Rydberg blockade on a 13-site fragment of the face-centred cubic lattice, at detuning Δ = −1

Among 13 atoms, the blockaded pairs are 1–3, 1–4, 2–5, 2–6, 3–7, 4–6, 4–7, 4–8, 5–9, 6–8, 6–9, 7–8, 7–12, 8–9, 8–12, 8–13, 9–13, 10–11, 10–12, 11–13, 12–13. No such pair may be doubly excited. In units of half the Rabi frequency, H = −Σ σˣᵢ − Δk on the allowed configurations, where k counts excited atoms and Δ = −1. Bound the lowest energy E₀.

Bounds, including those on Hψ/ψ, ⟨k⟩ and the cliques' levels, are rounded outwards (lower ones down, upper ones up). Widths come from the printed bounds.

Keeping the blockade only inside the cliques {1,3}, {2,5}, {4,7}, {6,9}, {8,12,13}, {10,11} enlarges the space, which can only lower the energy. Each clique is then a superatom whose drive grows as √size, with lowest level −(−1 + √(1 + 4×3))/2 > −1.303 and −(−1 + √(1 + 4×2))/2 = −1, so E₀ ≥ −1.303 − 5×1 = −6.303.

Off-diagonal elements are ≤ 0, so E₀ ≥ min Hψ/ψ for any ψ > 0 (Barta). The N(k) configurations with k excitations leave at most F(k) atoms free to be excited. Take ψ = 0.49ᵏ. Then Hψ/ψ (last column) is lowest for an excited set that leaves the most free:
k | N | such a set | its free atoms | F | −k/0.49 + k − 0.49F ≥
0 | 1 | {} | {1…13} | 13 | −6.37
1 | 13 | {1} | {2,5…13} | 10 | −5.95
2 | 57 | {1,2} | {7…13} | 7 | −5.52
3 | 106 | {1,5,6} | {7,10,11,12,13} | 5 | −5.58
4 | 83 | {1,5,6,7} | {10,11,13} | 3 | −5.64
5 | 24 | {1,5,6,7,10} | {13} | 1 | −5.7
6 | 2 | {1,5,6,7,10,13} | {} | 0 | −6.25
So this ψ gives E₀ ≥ −6.37. From above, ψ = 0.4ᵏ weights the rows by N×0.16ᵏ, mostly k = 0 (19.9%), k = 1 (41.3%), k = 2 (29.0%), k = 3 (8.6%) and k = 4 (1.1%). The unrounded weights give ⟨k⟩ ≥ 1.298, so E₀ ≤ −(−1 + 2/0.4)⟨k⟩ ≤ −5.19.

Now let ψ be any function of k. Barta gives E₀ ≥ −5.76 if every ratio r(k) = ψ(k+1)/ψ(k) has F(k)r(k) ≤ 5.76 + k − k/r(k−1). Rounding each down:
  r(0) = 5.76/13 → 0.443
  r(1) = (5.76 + 1 − 1/0.443)/10 → 0.45
  r(2) = (5.76 + 2 − 2/0.45)/7 → 0.473
  r(3) = (5.76 + 3 − 3/0.473)/5 → 0.483
  r(4) = (5.76 + 4 − 4/0.483)/3 → 0.492
  r(5) = (5.76 + 5 − 5/0.492)/1 → 0.597
and finally 5.76 + 6 − 6/0.597 ≈ 1.7 ≥ 0. This is a tridiagonal eigenproblem with squared off-diagonals (k+1)F(k) = 13, 20, 21, 20, 15, 6. Rayleigh's upper bound replaces F(k) by its mean (k+1)N(k+1)/N(k), giving 13, 2²×57/13 ≈ 17.5, 3²×106/57 ≈ 16.7, 4²×83/106 ≈ 12.5, 5²×24/83 ≈ 7.23, 6²×2/24 ≈ 3.00.

Or each excited atom brings its own factor:
atoms | neighbours | factor | true occupation ≈
1, 2, 3, 5, 10, 11 | 1: {3,4} | 0.5 | 0.14
4, 6, 7, 9, 12, 13 | 4: {1,6,7,8} | 0.49 | 0.09
8 | 8: {4,6,7,9,12,13} | 0.24 | 0.05
Of the 286 configurations, none is worse than the first of these three:
  none excited, all free: −6×0.5 − 6×0.49 − 0.24 ≥ −6.180
  {8} excited, {1,2,3,5,10,11} free: 1 − 1/0.24 − 6×0.5 ≥ −6.167
  {1,8} excited, {2,5,10,11} free: 2 − 1/0.5 − 1/0.24 − 4×0.5 ≥ −6.167
So E₀ ≥ −6.180, against −6.37 with one factor.

Barta's and Rayleigh's bounds, each optimized separately, with parameters counted after symmetry and widths relative to the 5.2594 that driving provably gains:
  ψ(k), from the two tridiagonal eigenvalues (6 parameters): [−5.7564, −5.2090], 10%
  a factor per excited atom (3 parameters): [−6.1617, −5.2459], 17%
  × a function of k (8 parameters): [−5.6160, −5.2495], 7.0%
  × a factor per free atom (11 parameters): [−5.3030, −5.2590], 0.84%
  × second-neighbour pair factors (15 parameters): [−5.2804, −5.2592], 0.40%
  eigenvector (all 286 configurations): [−5.2595, −5.2594]

Eigenvectors also give E₀ ≥ −4.9163 at Δ = −1.25 and −5.64 at −0.75. By concavity in Δ, the ground state's ⟨k⟩ lies between 4(5.2594 − 4.9163) = 1.3724 and 4(5.64 − 5.2594) = 1.5224.